BH₃⁷⁺ as two crossed pairs: a two-sided bound from Temple's inequality, with the next level bounded by Sturmians

An electron moves around these fixed nuclei, with positions (x, y, z) in bohr:
  1: charge 5 at (0.003, 0, 0.004)
  2: charge 1 at (−0.097, 0.1, −0.236)
  3: charge 1 at (−0.097, −0.1, −0.236)
  4: charge 1 at (−0.197, 0, 0.004)
E is the ground-state energy. In atomic units, without the constant repulsion between the nuclei, H = −∇²/2 + V, where V is the sum over the nuclei of −(charge)/(distance from the nucleus). Write Δ for ∇².
A variational calculation with many Gaussians gives E ≈ −23.171 (computed). It guides the search, but the proof does not rely on it. The task is to bound E from both sides, without a basis set. Proved bounds are rounded outwards at each step, and the window comes from the printed bounds.

Let E₁ be the next level among states that are even in y, as the lowest one is. On these states (H − E)(H − E₁) ≥ 0, as no level lies between. For a trial state with mean ⟨H⟩ < E₁ and variance σ² = ⟨H²⟩ − ⟨H⟩², that gives
  ⟨H⟩ − σ²/(E₁ − ⟨H⟩) ≤ E ≤ ⟨H⟩ (Temple's inequality).
E₁ may be replaced by a proved lower bound that is still above ⟨H⟩, but not by a variational estimate, which is too high. So first bound E₁ from below.

Let T = (k² − ∇²)/2. By the Birman–Schwinger principle, H has as many levels below −k²/2 as −kT⁻¹V has eigenvalues above k. For one nucleus of charge Z, that operator's eigenvalues are Z/n, and its eigenfunctions are the Sturmians of shell n, which are hydrogen-like orbitals that all have the exponent k. Keep the shells n ≤ N on each nucleus, and raise its other eigenvalues to Z/(N + 1). In the inner product ⟨f|T|g⟩, that gives
  −kT⁻¹V ≤ C + F,
where the number C is the sum of Z/(N + 1) over the nuclei, and F is the sum of Z(1/n − 1/(N + 1)) times the projection on each shell that is kept. F has finite rank, so its eigenvalues are those of a small matrix of the Sturmians' overlaps. These are polynomials times exponentials, such as (1 + kR) exp(−kR) for two 1s Sturmians a distance R apart. If C plus F's second largest eigenvalue on these states is at most k, then E₁ ≥ −k²/2. Each step tries one more shell on each group of nuclei, up to N = 3, and keeps the best if it gains enough. Here are the smallest such k, rounded up, as shells are added, where N is listed for the groups of nuclei {1}, {2, 3} and {4}:
  N | size of the matrix | C | k | F's two largest eigenvalues | −k²/2, rounded down
  1, 1, 1 | 3 | 4.000 | 4.39 | 3.348, 0.388 | −9.7
One more step, not shown, raises the bound by less than 5% of its distance from the computed E, so it is not kept. At k = 4.39, the condition was verified in interval arithmetic, which proves E₁ ≥ −9.7.

Terms that are alike share a coefficient, and are written as sums:
  Σ is over all the nuclei
  Σ_B is over nuclei 2 and 3
  Σ_C is over nucleus 4
  Σ_K is over the pair (1, 4), 0.20 apart
  Σ_L is over the pair (2, 3), 0.20 apart
  Σ_M is over the pairs (1, 2) and (1, 3), 0.28 apart
  Σ_N is over the pairs (2, 4) and (3, 4), 0.28 apart
  Σ_T is over the triple (1, 2, 3)
  Σ_U is over the triples (1, 2, 4) and (1, 3, 4)
Inside a sum, a, b and d are the electron's distances from the first, second and third nucleus. So |∇a| = 1 and Δa = 2/a, and c = ∇a·∇b is the cosine of the angle between the directions to the two nuclei. Also r² = x² + y² + z².

Now take ψ = P, with P a combination of Slater-like functions, so that Hψ = VP − ΔP/2. The variance is the mean square of Hψ/ψ − ⟨H⟩, the deviation of the local energy. The tables of regions show where that is large, but do not steer the search. Each round scans a fixed list of functions, with exponents and constants sized from the variational calculation, skipping any that are nearly combinations of those in use. Of the candidates that do not raise ⟨H⟩ too far, it keeps the one that gives the least σ². The others shown are sampled afterwards, favouring a low σ² or ⟨H⟩ but leaving out near-ties with the one kept. These rounds are only computed, and the last state is then treated rigorously.

Using the computed E, draw an exponent at random near 0.9√(−2E), and round it. Start with equal orbitals on all the nuclei, P = Σ(exp(−6.4a)).
Then ⟨H⟩ ≈ −20.5 and σ² ≈ 250. Temple's correction is about 250/11 ≈ 23.

Round 1. The variance comes from these regions:
  region | probability | share of σ² | mean deviation there
  within 0.05 of nucleus 1 | 1% | 6% | −42
  within 0.05 of nucleus 2 or 3 | 1% | 43% | 70
  within 0.05 of nucleus 4 | 1% | 19% | 60
  in between | 94% | 32% | −1
  over 0.5 from every nucleus | 3% | under 0.5% | −1.7
Some of the candidates have these Laplacians:
  f = Σ_N((a + b)² exp(−3.2a − 3.2b)), Δf = Σ_N((4(a + b)/a − 6.4(a + b)²/a + 4(a + b)/b − 6.4(a + b)²/b + 4(1 + c) − 25.6(1 + c)(a + b) + 20.48(1 + c)(a + b)²) exp(−3.2a − 3.2b)).
  f = Σ_M(exp(−5.12a − 1.28b)), Δf = Σ_M((−10.24/a − 2.56/b + 1.6384(17 + 8c)) exp(−5.12a − 1.28b)).
  f = Σ_M((a − b)² exp(−3.2a − 3.2b)), Δf = Σ_M((4(a − b)/a − 6.4(a − b)²/a − 4(a − b)/b − 6.4(a − b)²/b + 4(1 − c) + 20.48(1 + c)(a − b)²) exp(−3.2a − 3.2b)).
  f = Σ_N(exp(−3.2a − 3.2b)/(a + b)), Δf = Σ_N((−6.4/(a(a + b)) − 6.4/(b(a + b)) + 20.48(1 + c)/(a + b) − 2/(a(a + b)²) − 2/(b(a + b)²) + 12.8(1 + c)/(a + b)² + 4(1 + c)/(a + b)³) exp(−3.2a − 3.2b)).
With the coefficients that minimize σ² for each of the 90 candidates, the results include:
  function | its coefficient | ⟨H⟩ | σ²
  Σ_N((a + b)² exp(−3.2a − 3.2b)) | 8.9 | −17.21 | 93.0
  Σ_M(exp(−5.12a − 1.28b)) | 13 | −23.10 | 4.58
  Σ_M((a − b)² exp(−3.2a − 3.2b)) | −4.1 | −20.31 | 236
  Σ_N(exp(−3.2a − 3.2b)/(a + b)) | −0.21 | −20.74 | 186
  Σ_T(exp(−2.2a − 2.2b − 2.2d)) | 11 | −19.96 | 169
Keep Σ_M(exp(−5.12a − 1.28b)). Rounded, P = Σ(exp(−6.4a)) + 13 Σ_M(exp(−5.12a − 1.28b)).
Then ⟨H⟩ ≈ −23.10 and σ² ≈ 4.6. Temple's correction is about 4.6/13 ≈ 0.35.

Round 2. The variance comes from these regions:
  region | probability | share of σ² | mean deviation there
  within 0.05 of nucleus 1 | 2% | 3% | 1.1
  within 0.05 of nucleus 2 or 3 | 1% | 20% | 9
  within 0.05 of nucleus 4 | under 0.5% | 10% | −10
  in between | 94% | 67% | −0.1
  over 0.5 from every nucleus | 3% | under 0.5% | 0.7
Some of the candidates have these Laplacians:
  f = Σ_K((b² − a²) exp(−10b)), Δf = Σ_K((20a²/b − 60b − 100a² + 40ac + 100b²) exp(−10b)).
  f = r² exp(−6.4√(0.05 + r²)), Δf = (6 + 40.96r⁴/(0.05 + r²) + 6.4r⁴/((0.05 + r²)√(0.05 + r²)) − 44.8r²/√(0.05 + r²)) exp(−6.4√(0.05 + r²)).
  f = z exp(−6.4√(0.05 + r²))/(0.05 + r²), Δf = (−32z/((0.05 + r²)√(0.05 + r²)) − 10z/(0.05 + r²)² + 40.96r²z/(0.05 + r²)² + 32r²z/((0.05 + r²)²√(0.05 + r²)) + 8r²z/(0.05 + r²)³) exp(−6.4√(0.05 + r²)).
  f = Σ_K(exp(−5.12a − 1.28b)), Δf = Σ_K((−10.24/a − 2.56/b + 1.6384(17 + 8c)) exp(−5.12a − 1.28b)).
  f = Σ_M(exp(−6.4b)/(0.2 + a)), Δf = Σ_M((−12.8/(b(0.2 + a)) + 40.96/(0.2 + a) − 2/(a(0.2 + a)²) + 12.8c/(0.2 + a)² + 2/(0.2 + a)³) exp(−6.4b)).
With the coefficients that minimize σ² for each of the 89 candidates, the results include:
  function | its coefficient | ⟨H⟩ | σ²
  Σ_K((b² − a²) exp(−10b)) | −9.8 | −23.108 | 4.14
  r² exp(−6.4√(0.05 + r²)) | no gain (meaning under about 1%)
  z exp(−6.4√(0.05 + r²))/(0.05 + r²) | 1.4 | −23.134 | 3.20
  Σ_K(exp(−5.12a − 1.28b)) | 10 | −23.163 | 0.988
  Σ_M(exp(−6.4b)/(0.2 + a)) | −0.35 | −23.139 | 1.57
Keep Σ_K(exp(−5.12a − 1.28b)). Rounded, P = Σ(exp(−6.4a)) + 9 Σ_M(exp(−5.12a − 1.28b)) + 10 Σ_K(exp(−5.12a − 1.28b)).
Then ⟨H⟩ ≈ −23.164 and σ² ≈ 0.99. Temple's correction is about 0.99/13 ≈ 0.076.

Round 3. The variance comes from these regions:
  region | probability | share of σ² | mean deviation there
  within 0.05 of nucleus 1 | 2% | 16% | 2.1
  within 0.05 of nucleus 2 or 3 | 1% | 20% | 4
  within 0.05 of nucleus 4 | under 0.5% | 3% | 1.3
  in between | 94% | 59% | −0.1
  over 0.5 from every nucleus | 3% | 2% | 0.8
Some of the candidates have these Laplacians:
  f = z² exp(−6.4√(0.05 + r²))/(0.05 + r²), Δf = (2/(0.05 + r²) − 44.8z²/((0.05 + r²)√(0.05 + r²)) − 14z²/(0.05 + r²)² + 40.96r²z²/(0.05 + r²)² + 32r²z²/((0.05 + r²)²√(0.05 + r²)) + 8r²z²/(0.05 + r²)³) exp(−6.4√(0.05 + r²)).
  f = Σ_M(exp(−6.4a − 3.2b)), Δf = Σ_M((−12.8/a − 6.4/b + 10.24(5 + 4c)) exp(−6.4a − 3.2b)).
  f = Σ_M(exp(−10a − 10b)), Δf = Σ_M((−20/a − 20/b + 200 + 200c) exp(−10a − 10b)).
  f = Σ_N((a − b)² exp(−3.2a − 3.2b)), Δf = Σ_N((4(a − b)/a − 6.4(a − b)²/a − 4(a − b)/b − 6.4(a − b)²/b + 4(1 − c) + 20.48(1 + c)(a − b)²) exp(−3.2a − 3.2b)).
  f = Σ_L((a + b) exp(−3.2a − 3.2b)), Δf = Σ_L((2/a − 6.4(a + b)/a + 2/b − 6.4(a + b)/b − 12.8(1 + c) + 20.48(1 + c)(a + b)) exp(−3.2a − 3.2b)).
  f = Σ_B(exp(−6.4a)), Δf = Σ_B((40.96 − 12.8/a) exp(−6.4a)).
With the coefficients that minimize σ² for each of the 88 candidates, the results include:
  function | its coefficient | ⟨H⟩ | σ²
  z² exp(−6.4√(0.05 + r²))/(0.05 + r²) | 1.2 | −23.162 | 0.943
  Σ_M(exp(−6.4a − 3.2b)) | −1.8 | −23.161 | 0.577
  Σ_M(exp(−10a − 10b)) | −3.0 | −23.165 | 0.484
  Σ_K((b² − a²) exp(−10b)) | no gain
  Σ_N((a − b)² exp(−3.2a − 3.2b)) | −5.3 | −23.166 | 0.657
  Σ_L((a + b) exp(−3.2a − 3.2b)) | 1.7 | −23.160 | 0.811
  Σ_B(exp(−6.4a)) | −0.19 | −23.163 | 0.961
Keep Σ_M(exp(−10a − 10b)). Rounded, P = Σ(exp(−6.4a)) + 10 Σ_M(exp(−5.12a − 1.28b)) + 8 Σ_K(exp(−5.12a − 1.28b)) − 3 Σ_M(exp(−10a − 10b)).
Then ⟨H⟩ ≈ −23.164 and σ² ≈ 0.49. Temple's correction is about 0.49/13 ≈ 0.038.

Round 4. The variance comes from these regions:
  region | probability | share of σ² | mean deviation there
  within 0.05 of nucleus 1 | 2% | 8% | 0.4
  within 0.05 of nucleus 2 or 3 | 1% | 8% | 0.7
  within 0.05 of nucleus 4 | under 0.5% | 1% | −0.4
  in between | 94% | 79% | within ±0.05
  over 0.5 from every nucleus | 3% | 4% | 0.8
Some of the candidates have these Laplacians:
  f = Σ_K(ab exp(−10a − 10b)), Δf = Σ_K((2a/b + 2b/a − 20a(2 + c) − 20b(2 + c) + 2c + 200ab(1 + c)) exp(−10a − 10b)).
  f = Σ_K(exp(−1.28a − 5.12b)), Δf = Σ_K((−2.56/a − 10.24/b + 1.6384(17 + 8c)) exp(−1.28a − 5.12b)).
  f = Σ_N(exp(−3.2a − 3.2b)), Δf = Σ_N((−6.4/a − 6.4/b + 20.48(1 + c)) exp(−3.2a − 3.2b)).
  f = Σ_N((a² − b²) exp(−20a)), Δf = Σ_N((−120a + 40b²/a + 400a² − 400b² + 80bc) exp(−20a)).
With the coefficients that minimize σ² for each of the 87 candidates, the results include:
  function | its coefficient | ⟨H⟩ | σ²
  Σ_K(ab exp(−10a − 10b)) | no gain
  Σ_N((a − b)² exp(−3.2a − 3.2b)) | −3.9 | −23.168 | 0.334
  Σ_K(exp(−1.28a − 5.12b)) | 0.24 | −23.165 | 0.469
  Σ_N(exp(−3.2a − 3.2b)) | 0.88 | −23.167 | 0.345
  Σ_N((a² − b²) exp(−20a)) | 1.2 | −23.165 | 0.399
Keep Σ_N((a − b)² exp(−3.2a − 3.2b)). Rounded, P = Σ(exp(−6.4a)) + 7 Σ_M(exp(−5.12a − 1.28b)) + 7.3 Σ_K(exp(−5.12a − 1.28b)) − 2 Σ_M(exp(−10a − 10b)) − 4 Σ_N((a − b)² exp(−3.2a − 3.2b)).
Then ⟨H⟩ ≈ −23.167 and σ² ≈ 0.34. Temple's correction is about 0.34/13 ≈ 0.026.

Round 5. The variance comes from these regions:
  region | probability | share of σ² | mean deviation there
  within 0.05 of nucleus 1 | 2% | 13% | within ±0.05
  within 0.05 of nucleus 2 or 3 | 1% | 8% | 0.7
  within 0.05 of nucleus 4 | under 0.5% | 6% | −1.8
  in between | 94% | 68% | −0.02
  over 0.5 from every nucleus | 3% | 5% | 0.8
Some of the candidates have these Laplacians:
  f = Σ_L((a − b)² exp(−3.2a − 3.2b)), Δf = Σ_L((4(a − b)/a − 6.4(a − b)²/a − 4(a − b)/b − 6.4(a − b)²/b + 4(1 − c) + 20.48(1 + c)(a − b)²) exp(−3.2a − 3.2b)).
  f = x² exp(−6.4√(0.05 + r²))/(0.05 + r²), Δf = (2/(0.05 + r²) − 44.8x²/((0.05 + r²)√(0.05 + r²)) − 14x²/(0.05 + r²)² + 40.96r²x²/(0.05 + r²)² + 32r²x²/((0.05 + r²)²√(0.05 + r²)) + 8r²x²/(0.05 + r²)³) exp(−6.4√(0.05 + r²)).
  f = Σ_K((a − b)² exp(−3.2a − 3.2b)), Δf = Σ_K((4(a − b)/a − 6.4(a − b)²/a − 4(a − b)/b − 6.4(a − b)²/b + 4(1 − c) + 20.48(1 + c)(a − b)²) exp(−3.2a − 3.2b)).
  f = Σ_M(exp(−3.2a − 3.2b)/(a + b)), Δf = Σ_M((−6.4/(a(a + b)) − 6.4/(b(a + b)) + 20.48(1 + c)/(a + b) − 2/(a(a + b)²) − 2/(b(a + b)²) + 12.8(1 + c)/(a + b)² + 4(1 + c)/(a + b)³) exp(−3.2a − 3.2b)).
  f = Σ_C(a³ exp(−6.4a)), Δf = Σ_C((12a − 51.2a² + 40.96a³) exp(−6.4a)).
  f = Σ_B(a³ exp(−6.4a)), Δf = Σ_B((12a − 51.2a² + 40.96a³) exp(−6.4a)).
With the coefficients that minimize σ² for each of the 86 candidates, the results include:
  function | its coefficient | ⟨H⟩ | σ²
  Σ_L((a − b)² exp(−3.2a − 3.2b)) | −3.8 | −23.167 | 0.254
  x² exp(−6.4√(0.05 + r²))/(0.05 + r²) | 0.37 | −23.167 | 0.327
  Σ_K((a − b)² exp(−3.2a − 3.2b)) | 4.5 | −23.168 | 0.238
  Σ_M(exp(−3.2a − 3.2b)/(a + b)) | no gain
  Σ_C(a³ exp(−6.4a)) | −3.8 | −23.169 | 0.301
  Σ_B(a³ exp(−6.4a)) | −1.5 | −23.169 | 0.313
Keep Σ_K((a − b)² exp(−3.2a − 3.2b)). Rounded, P = Σ(exp(−6.4a)) + 6 Σ_M(exp(−5.12a − 1.28b)) + 7 Σ_K(exp(−5.12a − 1.28b)) − 2 Σ_M(exp(−10a − 10b)) − 5.6 Σ_N((a − b)² exp(−3.2a − 3.2b)) + 5 Σ_K((a − b)² exp(−3.2a − 3.2b)).
Then ⟨H⟩ ≈ −23.168 and σ² ≈ 0.24. Temple's correction is about 0.24/13 ≈ 0.018.

Round 6. The variance comes from these regions:
  region | probability | share of σ² | mean deviation there
  within 0.05 of nucleus 1 | 2% | 8% | 0.6
  within 0.05 of nucleus 2 or 3 | 1% | 8% | −0.2
  within 0.05 of nucleus 4 | under 0.5% | 2% | 0.1
  in between | 94% | 75% | −0.03
  over 0.5 from every nucleus | 3% | 7% | 0.8
Some of the candidates have these Laplacians:
  f = Σ_B(exp(−10a)), Δf = Σ_B((100 − 20/a) exp(−10a)).
  f = Σ_B(a exp(−6.4a)), Δf = Σ_B((2/a − 25.6 + 40.96a) exp(−6.4a)).
  f = Σ_N((a − b) exp(−6.4a)), Δf = Σ_N((2/a − 12.8(a − b)/a − 2/b + 12.8(c − 1) + 40.96(a − b)) exp(−6.4a)).
  f = Σ_M(a² exp(−6.4b)), Δf = Σ_M((6 − 12.8a²/b + 40.96a² − 25.6ac) exp(−6.4b)).
With the coefficients that minimize σ² for each of the 85 candidates, the results include:
  function | its coefficient | ⟨H⟩ | σ²
  Σ_B(exp(−10a)) | −0.066 | −23.1672 | 0.228
  Σ_B(a exp(−6.4a)) | no gain
  Σ_U((a + b + d) exp(−2.2a − 2.2b − 2.2d)) | no gain
  Σ_N((a − b) exp(−6.4a)) | 0.24 | −23.1676 | 0.220
  Σ_M(a² exp(−6.4b)) | −0.69 | −23.1688 | 0.190
  Σ_C(a³ exp(−6.4a)) | −3.3 | −23.1692 | 0.209
  Σ_T(exp(−2.2a − 2.2b − 2.2d)) | 1.7 | −23.1680 | 0.185
Keep Σ_T(exp(−2.2a − 2.2b − 2.2d)). Rounded, P = Σ(exp(−6.4a)) + 7 Σ_M(exp(−5.12a − 1.28b)) + 10 Σ_K(exp(−5.12a − 1.28b)) − 2.2 Σ_M(exp(−10a − 10b)) − 6 Σ_N((a − b)² exp(−3.2a − 3.2b)) + 9 Σ_K((a − b)² exp(−3.2a − 3.2b)) + 1.7 Σ_T(exp(−2.2a − 2.2b − 2.2d)).
Then ⟨H⟩ ≈ −23.168 and σ² ≈ 0.19. Temple's correction is about 0.19/13 ≈ 0.015.
One more round still finds a gain, but only six rounds were planned, so stop here.

For the last state kept, integration with interval arithmetic on boxes, with separate bounds at the nuclei and far away, gives −23.1687 ≤ ⟨H⟩ ≤ −23.1663 and σ² ≤ 0.190. Temple's correction is at most 0.190/13.4 ≤ 0.0142, which proves −23.1829 ≤ E ≤ −23.1663, a window of 0.017.